Stark shift of thioformaldehyde at 100 kV/cm

Treat thioformaldehyde (SMILES C=S) as a rigid rotor with principal axes a, b and c, ignoring nuclear spin. Its calculated dipole (B3LYP/def2-TZVPPD) is 1.74 D along the a axis. With no angular momentum about the field, a state is a function of the field's direction n = (x, y, z) in the frame (a, b, c). In GHz, with its rounded rotational constants, a coupling of 0.5034 per D·kV/cm and L = −i n×∇ on the unit sphere,

H = 296 L_x² + 17.8 L_y² + 16.8 L_z² − 87.6x.

Bound its lowest eigenvalue E, and how well 100 kV/cm orients the dipole. All claims are about this model, not about experiment.

Bounds, including derived ones and any figure marked "at least", are rounded outwards (lower ones down, upper ones up). Gaps and percentages come from the printed bounds.

The field term alone gives E ≥ −87.6. To use the kinetic energy, take Barta's bound E ≥ min Hψ/ψ with ψ = exp(k·n). The linear part of this local energy is (34.6k_x − 87.6)x, when k_y = k_z = 0, and the rest is −296(n×k)_x² − 17.8(n×k)_y² − 16.8(n×k)_z². Cancelling the linear part, with k ≈ (2.53, 0, 0), proves E ≥ −114.1, worse than before. The better choice k = (1.3, 0, 0) has

Hψ/ψ ≈ −42.62x − 28.392y² − 30.082z².

Add 30.09(x² + y² + z² − 1), which is zero, and complete the squares:

30.09(x − 0.7082)² + 1.698y² + 0.008z² − 45.182.

Done in exact fractions, this gives E ≥ −45.19.

From above, k = (1.54, 0, 0) has |⟨n⟩| = coth 2|k| − 1/(2|k|) = 0.679558, with |k| = 1.54000, and energy (0.679558/1.54000)(17.3·1.54² − 87.6·1.54). Hence E ≤ −41.42.

For a convergent ladder, keep the spherical harmonics up to J, and within the rest replace the field term by its minimum, −87.6. That lowers H and leaves only shell J + 1 coupled; higher shells lie above 16.8(J + 2)(J + 3) − 87.6. At J = 0 the coupled levels solve E = −87.6²/[3(−53.00 − E)], the rest of shell 1 lies at 225.20 and 226.20, and the bound is the least of all these.

J | lower | Ritz (upper) | gap/|E| | time
0 | −84 | 0 | 202% | 5 ms
1 | −49 | −36 | 31% | 6 ms
2 | −41.86 | −41.35 | 1.2% | 6 ms
3 | −41.6759 | −41.6669 | 0.022% | 6 ms
4 | −41.673839 | −41.673764 | 0.00018% | 7 ms
5 | −41.673828 | −41.673827 | 2.4×10⁻⁶% | 9 ms

So the exponentials miss E by 8.4% from below and 0.61% from above, and the ladder passes them at J = 2 and J = 3. Second-order perturbation theory, −(87.6²/34.6)/3 = −73.9, is too low by at least 32. Harmonic libration about the field, with quanta 54.25 and 55.84, gives half their sum less 87.6, or −32.56, too high by at least 9.1.

E is concave in the field, and its slope against the relative field is −87.6⟨cos⟩, for the angle between dipole and field. At 99 and 101 kV/cm it is at least −41.0775 and −42.2717, against at most −41.6738 midway. So (−41.0775 + 41.6738)/0.01 ≤ 87.6⟨cos⟩ ≤ (−41.6738 + 42.2717)/0.01, and for thioformaldehyde ⟨cos⟩ lies in [0.6807, 0.6826]. The next eigenvalue of this H, 34.6 above E without a field, lies in [45.63651, 45.63654] by the last row's matrices, which is 87.3103 to 87.3104 above it.

Gaps and ratios use the printed bounds unless stated. Intermediate decimals and uncertified values are each rounded from full precision, but the libration estimate uses the printed ones. The comparisons with E use the table's best bounds, which are tighter than the worked exponentials'.